Is the CCSD density matrix that of any state? 4-pyrone (C₅H₄O₂) with C2–H1 and C5–H4 at 2.2 Å, (10e, 10o)

The model geometry is planar C2v, with these bond lengths in Å: C1–O1 1.22; C1–C2, C1–C5 1.46; C2–C3, C4–C5 1.34; C3–O2, C4–O2 1.34; C2–H1, C5–H4 1.08; C3–H2, C4–H3 1.08. Angles: C5–C1–C2 112°, C3–C2–C1 121°, H1–C2–C1 118°, H2–C3–C2 124°. From there C2–H1 and C5–H4 are set to 2.2 Å, the pieces moving rigidly. H is the Coulomb Hamiltonian of 10 electrons in the 10 natural orbitals of a ¹A₁ CASSCF/6-31G solution, with 20 inner orbitals (12 a₁, 1 b₁, 7 b₂) kept full. This finite model is defined by its integrals in double precision, and its lower bounds say nothing about the continuum.

Orbitals (C2v labels; main atomic weights):
1 (b₁): π(C–O, C–C); C1 2p 36%, C2/C5 2p 32%, O1 2p 22%
2 (a₂): π(C2–C3, C4–C5); C3/C4 2p 53%, C2/C5 2p 47%
3 (b₁): mixed π; O1 2p 42%, C2/C5 2p 26%, C3/C4 2p 22%
4 (a₁): σ(C2–H1, C5–H4); H1/H4 1s 42%, C2/C5 2p 41%
5 (b₂): σ(C2–H1, C5–H4); H1/H4 1s 54%, C2/C5 2p 37%
6 (a₁): σ*(C2–H1, C5–H4); H1/H4 1s 57%, C2/C5 2p 28%
7 (b₂): σ*(C2–H1, C5–H4); H1/H4 1s 45%, C2/C5 2p 43%
8 (b₁): π*(C1–O1); C3/C4 2p 35%, O1 2p 25%, C1 2p 25%
9 (a₂): π*(C2–C3, C4–C5); C2/C5 2p 53%, C3/C4 2p 47%
10 (b₁): π*(C–O, C–C); C2/C5 2p 35%, C1 2p 31%, C3/C4 2p 19%

The determinant Φ with occupations |2222200000⟩ lies at −340.7803 hartree. E is H's lowest singlet eigenvalue, in millihartree (mEh) from there, and −E will be called the correlation energy. Which positivity conditions do the CCSD moments break, and does that take the CCSD energy below E?

Energy bounds are rounded outwards (lower ones down, upper ones up), and the Hartree–Fock, MP2, CCSD and CCSD(T) energies towards E. The bounds' gaps, and the percentages that follow, come from the printed numbers.

⟨H⟩ is linear in the one- and two-electron density matrices (the moments), so its minimum under conditions that every state obeys is a lower bound, here certified in interval arithmetic. The minimizing moments are called the optimum. With annihilators a, occupations n = a†a and their total N, ⟨B†B⟩ ≥ 0 for any linear combination B of monomials aa (D), a†a† (Q) or a†a (G). For aaa (T1) or a†aa (T2), the three-electron terms cancel in ⟨B†B + BB†⟩ ≥ 0. The moments are spin-invariant, and obey the sum rules ⟨X(N − 10)⟩ = ⟨XS_z⟩ = 0 for X = 1 or a†a.

Full CI (4,956 ¹A₁ functions) gives a state Ψ with the leading weights |2222200000⟩ 0.611, |2221111000⟩ 0.110, |2222020000⟩ 0.046, |2220220000⟩ 0.023, |2220202000⟩ 0.023, |2222002000⟩ 0.022. Ψ proves E ≤ −263.537 and is numerically exact, so a lower bound's gap to that is its own slack. MP2, CCSD (iterated from the CISD amplitudes) and CCSD(T) are floating-point values for the same H, on the restricted Hartree–Fock solution that Φ relaxes to. Its HOMO–LUMO gap is 0.39 hartree. In mEh from Φ, it lies at −1.720, MP2 at −146.506, CCSD at −262.070 and CCSD(T) at −263.603.

The CCSD moments are symmetrized matrix elements between its left (Λ) and right states. They obey the sum rules and give its energy, but since the two states differ, squares need not be positive. Like the optima, they are uncertified. In this selection, n with no arrow counts both spins, and S is an orbital's spin.
rounded mean of | Ψ | CCSD | DQG+T1+T2 | DQG
n₁ | 1.937 | 1.938 | 1.937 | 1.926
n₂ | 1.903 | 1.904 | 1.901 | 1.888
n₃ | 1.877 | 1.879 | 1.873 | 1.829
n₄ | 1.709 | 1.708 | 1.710 | 1.723
n₅ | 1.657 | 1.647 | 1.654 | 1.624
n₆ | 0.346 | 0.356 | 0.349 | 0.401
n₇ | 0.289 | 0.290 | 0.287 | 0.284
n₈ | 0.120 | 0.118 | 0.122 | 0.135
n₉ | 0.104 | 0.103 | 0.107 | 0.123
n₁₀ | 0.059 | 0.058 | 0.060 | 0.066
a†₆↑a†₆↓a₅↓a₅↑ | −0.219 | −0.240 | −0.222 | −0.281
a†₇↑a†₇↓a₄↓a₄↑ | −0.171 | −0.190 | −0.170 | −0.210
a†₆↑a†₆↓a₄↓a₄↑ | −0.160 | −0.139 | −0.158 | −0.114
S₆·S₇ | −0.094 | −0.111 | −0.093 | −0.071
S₄·S₅ | −0.094 | −0.111 | −0.093 | −0.069

An eigenvalue is the least value of a condition's mean square over B with coefficients of norm 1. For the CCSD moments:
condition | eigenvalue | its operator B
D | −0.0037 | 0.92 a₇↓a₇↑ − 0.35 a₆↓a₆↑ + 0.16 a₄↓a₄↑ + …
Q | −0.0036 | 0.91 a†₄↑a†₄↓ − 0.37 a†₅↑a†₅↓ + 0.16 a†₇↑a†₇↓ + …
G | −0.0036 | 0.65 a†₄↑a₇↑ + 0.65 a†₄↓a₇↓ − 0.15 a†₅↑a₆↑ − 0.15 a†₅↓a₆↓ − 0.13 a†₃↑a₉↑ + …
T1 | −0.00006 | 0.51 a₇↑a₅↓a₄↑ + 0.42 a₆↑a₅↓a₅↑ + 0.41 a₆↑a₄↓a₄↑ − 0.40 a₇↑a₅↑a₄↓ + 0.26 a₆↓a₆↑a₄↑ + …
T2 | −0.024 | 0.36 n₆↓a₅↑ + 0.33 n₆↑a₅↑ − 0.32 a†₅↓a₆↓a₆↑ + 0.30 n₇↑a₅↑ + 0.28 n₇↓a₅↑ + …

CCSD violates D, for example on orbitals 4 [σ(C2–H1, C5–H4)] and 6, 7 [σ*(C2–H1, C5–H4)]. Take B₁ = a₄↓a₄↑, B₂ = a₆↓a₆↑ and B₃ = a₇↓a₇↑.
rounded mean of | Ψ | CCSD
B₁†B₁ = n₄↑n₄↓ | 0.7850 | 0.7720
B₂†B₂ = n₆↑n₆↓ | 0.1038 | 0.0954
B₃†B₃ = n₇↑n₇↓ | 0.0753 | 0.0631
B₁†B₂ = a†₄↑a†₄↓a₆↓a₆↑ | −0.1600 | −0.1393
B₁†B₃ = a†₄↑a†₄↓a₇↓a₇↑ | −0.1709 | −0.1905
B₂†B₃ = a†₆↑a†₆↓a₇↓a₇↑ | 0.0624 | 0.0726
For B = B₁ − 3B₂ + 6B₃, the last column gives ⟨B†B⟩ = 0.7720 + 9×0.0954 + 36×0.0631 + 6×0.1393 − 12×0.1905 − 36×0.0726 = −0.1616, against 1.0928 in Ψ.

CCSD violates Q, for example on orbitals 4, 5 [σ(C2–H1, C5–H4)] and 7 [σ*(C2–H1, C5–H4)]. Take B₁ = a†₇↑a†₇↓, B₂ = a†₅↑a†₅↓ and B₃ = a†₄↑a†₄↓.
rounded mean of | Ψ | CCSD
B₁†B₁ = (1−n₇↑)(1−n₇↓) = 1 − n₇↑ − n₇↓ + n₇↑n₇↓ | 0.7866 | 0.7734
B₂†B₂ = (1−n₅↑)(1−n₅↓) = 1 − n₅↑ − n₅↓ + n₅↑n₅↓ | 0.1028 | 0.0947
B₃†B₃ = (1−n₄↑)(1−n₄↓) = 1 − n₄↑ − n₄↓ + n₄↑n₄↓ | 0.0762 | 0.0638
B₁†B₂ = a₇↓a₇↑a†₅↑a†₅↓ = a†₅↑a†₅↓a₇↓a₇↑ | −0.1581 | −0.1374
B₁†B₃ = a₇↓a₇↑a†₄↑a†₄↓ = a†₄↑a†₄↓a₇↓a₇↑ | −0.1709 | −0.1905
B₂†B₃ = a₅↓a₅↑a†₄↑a†₄↓ = a†₄↑a†₄↓a₅↓a₅↑ | 0.0626 | 0.0727
For B = B₁ − 3B₂ + 6B₃, the last column gives ⟨B†B⟩ = 0.7734 + 9×0.0947 + 36×0.0638 + 6×0.1374 − 12×0.1905 − 36×0.0727 = −0.1563, against 1.0992 in Ψ.

CCSD violates G, for example on orbitals 4, 5 [σ(C2–H1, C5–H4)] and 6, 7 [σ*(C2–H1, C5–H4)]. Take B₁ = a†₇↓a₄↓, B₂ = a†₅↑a₆↑ and B₃ = a†₄↑a₇↑.
rounded mean of | Ψ | CCSD
B₁†B₁ = n₄↓(1−n₇↓) = n₄↓ − n₄↓n₇↓ | 0.7906 | 0.7832
B₂†B₂ = (1−n₅↑)n₆↑ = n₆↑ − n₅↑n₆↑ | 0.1076 | 0.1054
B₃†B₃ = (1−n₄↑)n₇↑ = n₇↑ − n₄↑n₇↑ | 0.0806 | 0.0740
B₁†B₂ = a†₄↓a₇↓a†₅↑a₆↑ = −a†₄↓a†₅↑a₇↓a₆↑ | −0.1680 | −0.1619
B₁†B₃ = a†₄↓a₇↓a†₄↑a₇↑ = a†₄↑a†₄↓a₇↓a₇↑ | −0.1709 | −0.1905
B₂†B₃ = a†₆↑a₅↑a†₄↑a₇↑ = −a†₄↑a†₆↑a₇↑a₅↑ | 0.0673 | 0.0849
For B = B₁ − 5B₂ + 8B₃, the last column gives ⟨B†B⟩ = 0.7832 + 25×0.1054 + 64×0.0740 + 10×0.1619 − 16×0.1905 − 80×0.0849 = −0.0668, against 2.2006 in Ψ.

The lower bounds L are:
conditions | L | gap over −E | seconds
DQ | −2469.201 | 837% | 0.2
DQG | −286.018 | 8.5% | 0.3
DQG+T1 | −272.229 | 3.3% | 0.8
DQG+T1+T2 | −264.640 | 0.42% | 7.1
Each comes with an identity ⟨H⟩ − L = a sum of squares, which holds for any moments that obey the sum rules. Split by condition, the certificates found give, in mEh:
certificate | moments | D | Q | G | T1 | T2 | rounding | ⟨H⟩ − L
DQ | Ψ | 1094.794 | 1110.869 | – | – | – | 0.001 | 2205.664
DQ | CCSD | 1096.319 | 1110.812 | – | – | – | 0.000 | 2207.131
DQG | Ψ | 4.348 | 2.398 | 15.734 | – | – | 0.001 | 22.481
DQG | CCSD | 4.250 | 2.355 | 17.343 | – | – | 0.000 | 23.948
DQG+T1 | Ψ | 0.434 | 0.245 | 3.739 | 4.273 | – | 0.001 | 8.692
DQG+T1 | CCSD | 0.198 | 0.084 | 5.299 | 4.578 | – | 0.000 | 10.159
DQG+T1+T2 | Ψ | 0.030 | 0.035 | 0.310 | 0.038 | 0.689 | 0.001 | 1.103
DQG+T1+T2 | CCSD | 0.014 | 0.049 | 1.097 | 0.106 | 1.304 | 0.000 | 2.570

CCSD is at least 1.467 mEh above E (about 0.56% of −E), although no state has its moments. CCSD(T) lies within the last pair of printed bounds, which do not say on which side of E it is. MP2 is at least 117.031 mEh above E (about 44% of −E).